A moment bootstrap for the pair-hopping model on the two-leg ladder with flux π at n = 3/8

Spin-½ electrons move on an infinite one-dimensional lattice with sites A and B in each cell. Each cell's bonds, with the far end's cell offset in brackets, are of two types:
  α: A–A(1), with t = 1, W = −1; B–B(1), with t = −1, W = −1
  β (rungs): A–B, with t = 1.5, W = −2.25
Each site has three bonds.

  H = Σ_bonds [−t T_ij − W P_ij] + Σ_sites U d_i,

with T_ij = Σ_σ (c†_iσ c_jσ + h.c.), n_i = n_i↑ + n_i↓, d_i = n_i↑ n_i↓ and P_ij = c†_i↑ c†_i↓ c_j↓ c_j↑ + h.c. Here U = 2. There are n = 3/8 electrons per site, or 3/4 per cell, and e is the ground-state energy per site. Which families of operators raise the lower bound on e most?

Bounds on e are rounded outwards (lower ones down, upper ones up), and a tiny safety margin can shift even round values. Gaps and percentages come from the rounded bounds.

For any operators O_a, the matrix ⟨O_a† O_b⟩ is positive semidefinite. The expectation values (moments) of a ground state averaged over the symmetries of H obey this. So the least energy of all symmetric moments that do, and that have the given density, is a lower bound, which a sum of squares certifies. Symmetries may change signs of c, so within a type a hopping on a bond of opposite t counts with a minus sign. Sites are named by position, so B1 is site B of cell 1. The equation of motion
  [c↑(A1), H] = −[c↑(A0) + c↑(A2)] + 2 n↓(A1) c↑(A1) − 1.5 c↑(B1) + c†↓(A1) [c↓(A0) c↑(A0) + c↓(A2) c↑(A2)] + 2.25 c†↓(A1) c↓(B1) c↑(B1)
suggests which O to try.

Positive density matrices on single bonds, kept throughout, give e ≥ −1.31251. At that optimum the amplitudes g = ⟨c†_i↑ c_j↑⟩ around a site have Σg² = 3 × 0.1875² ≈ 0.105, within Pauli's limit ⟨n↑⟩(1 − ⟨n↑⟩) = 0.1875 × 0.8125 ≈ 0.152. Operators are taken from windows: those of radius 0 to 3, counted in bonds, around the site A0 hold 1, 4, 8 and 12 sites. Taking as O every c_i and c†_i in the largest window gives −1.04150. That optimum has Σg² = 3 × 0.130² ≈ 0.051. The site is empty, spin up, spin down or doubly occupied with probabilities 0.682, 0.1305, 0.1305 and 0.057, for which Cauchy–Schwarz allows 0.1305(√0.682 + √0.057)² ≈ 0.148. Adding b_iσ = (2n_i,−σ − 1)c_iσ gives −0.94028. With windows of radius 0, 1, 2 and 3 this bound is −1.31251, −0.95867, −0.95867 and −0.94028.

Upper bounds come from trial states. Uncorrelated sites, filled at random so as to minimize just the on-site terms, have energy 0. A Hartree–Fock state (local spins up to 0.19, a net spin of 0.19 per site) gives e ≤ −0.82017. Matrix-product states of bond dimension 16, 40 and 100 give e ≤ −0.82688, −0.83758 and −0.84136. A gap is the distance from a lower bound to −0.84136, relative to the energy 0.84136 gained over the uncorrelated sites.

Each round now tries every remaining family and keeps the best. One-site operators fill the window of radius 3, and the others that of radius 2, which has 9 bonds. Here a pair i, j is a bond; a triple i, j, k is any three connected sites; l is two bonds from i; ñ_i = n_i − 1; S is the spin. Adjoints and all spin components are included. The 4-site ρ is the density matrix of the sites A0 B0 A1 B1. A ground state also has ⟨[H, O]⟩ = 0, which is tried for number-conserving O of low degree whose equation needs no new moments. Trials above a size limit were skipped. Each entry is the rise of the rounded lower bound, in percent of the distance 0.09892 from −0.94028 to the upper bound, and 0 stands for anything under 0.05.
family | new moments at first | round 1 | round 2 | round 3 | round 4 | round 5 | round 6
{n_i, n_i², S_i, c†_i c_j} | 116 | 11.6 | 1.1 | 2.7 | 2.1 | 0.8 | kept
{c_i c_i, c_i c_j} | 44 | 0 | 0 | 6.5 | 2.7 | kept | kept
ñ_i c_j | 78 | 4.1 | 9.8 | 9.2 | not tried | not tried | not tried
S_i c_j | 100 | 32.3 | kept | kept | kept | kept | kept
c†_i c_j c_j | 77 | 23.9 | 19.8 | 14.4 | kept | kept | kept
S_i S_j | 28 | 0 | 0 | 0 | 0 | 0 | 0
ñ_i ñ_j | 12 | 0 | 0 | 0 | 0 | 0 | 0.3
S_i b_j | 100 | 27.5 | 5.6 | not tried | not tried | not tried | not tried
c†_i c_j c_k | 821 | 4.4 | 20.1 | kept | kept | kept | kept
c†_i c_l | 60 | 0 | 0 | 0 | 0 | 0 | 0.3
S_i c_l | 135 | 1.2 | 5.3 | not tried | not tried | not tried | not tried
S_i S_l | 40 | 0 | 0 | 0 | 0 | 0 | 0
4-site ρ | 263 | 31.5 | 16.3 | 12.3 | not tried | not tried | not tried
⟨[H, O]⟩ = 0 | 0 | no equations | no equations | no equations | 0.2 | 0.2 | 0.2
Once S_i c_j is in, the gain from c†_i c_j c_k grows from 4.4% to 20.1%. Once c†_i c_j c_k is in, the gain from {c_i c_i, c_i c_j} grows from 0% to 6.5%. Most of what S_i b_j offered in round 1 is also supplied by S_i c_j.

In the ladder each row adds to those above it. The last columns are some uncertified means at one optimum. Sums and limits use their unrounded values.
added | moments | largest matrix | seconds for this solve alone | lower bound | gap | d_i | T_ij on α | P_ij on α | T_ij on β | P_ij on β | Σg² | its Cauchy–Schwarz limit
bonds only | 18 | 4 | <0.1 | −1.31251 | 56% | 0.000 | 0.750 | 0.000 | 0.750 | 0.000 | 0.105 | 0.117
c_i | 25 | 12 | <0.1 | −1.04150 | 24% | 0.057 | 0.522 | −0.114 | 0.522 | −0.114 | 0.051 | 0.148
b_i | 42 | 24 | <0.1 | −0.94028 | 12% | 0.029 | 0.556 | −0.035 | 0.471 | −0.048 | 0.052 | 0.152
S_i c_j | 142 | 42 | 0.1 | −0.90830 | 8.0% | 0.020 | 0.544 | −0.011 | 0.473 | −0.035 | 0.051 | 0.149
c†_i c_j c_k | 1195 | 126 | 5 | −0.88839 | 5.6% | 0.015 | 0.543 | 0.001 | 0.463 | −0.027 | 0.050 | 0.147
c†_i c_j c_j | 1431 | 144 | 7 | −0.87416 | 3.9% | 0.010 | 0.525 | 0.006 | 0.478 | −0.014 | 0.049 | 0.143
{c_i c_i, c_i c_j} | 1445 | 144 | 8 | −0.87153 | 3.6% | 0.008 | 0.521 | 0.006 | 0.481 | −0.011 | 0.048 | 0.141
{n_i, n_i², S_i, c†_i c_j} | 1505 | 144 | 8 | −0.87071 | 3.5% | 0.008 | 0.520 | 0.007 | 0.482 | −0.010 | 0.048 | 0.140
ñ_i ñ_j | 1545 | 144 | 9 | −0.87042 | 3.5% | 0.008 | 0.520 | 0.007 | 0.482 | −0.009 | 0.048 | 0.140

From the bound −0.87042 after round 6, leaving out c_i costs 0.02640; c†_i c_j c_k costs 0.00965; c†_i c_j c_j costs 0.00627; S_i c_j costs 0.00595; b_i costs 0.00117; {n_i, n_i², S_i, c†_i c_j} costs 0.00111; {c_i c_i, c_i c_j} costs 0.00091; ñ_i ñ_j costs 0.00029.

The gap 0.02906 of the best bound splits among the terms of H by the difference of their uncertified means (each T as on the first bond of its type):
term | coefficient per site | mean in the bound | in the best trial state | part of the gap
d_i | 2 | 0.0077 | 0.0082 | 0.001
T_ij on α bonds | −1 | 0.5205 | 0.4979 | 0.023
P_ij on α bonds | 1 | 0.0068 | 0.0091 | 0.002
T_ij on β bonds | −0.75 | 0.4824 | 0.4860 | −0.003
P_ij on β bonds | 1.125 | −0.0093 | −0.0040 | 0.006

Result: −0.87042 ≤ e ≤ −0.84136, a gap of 3.5%. The best mean-field energy found, −0.82017, is too high by 0.02119 to 0.05025.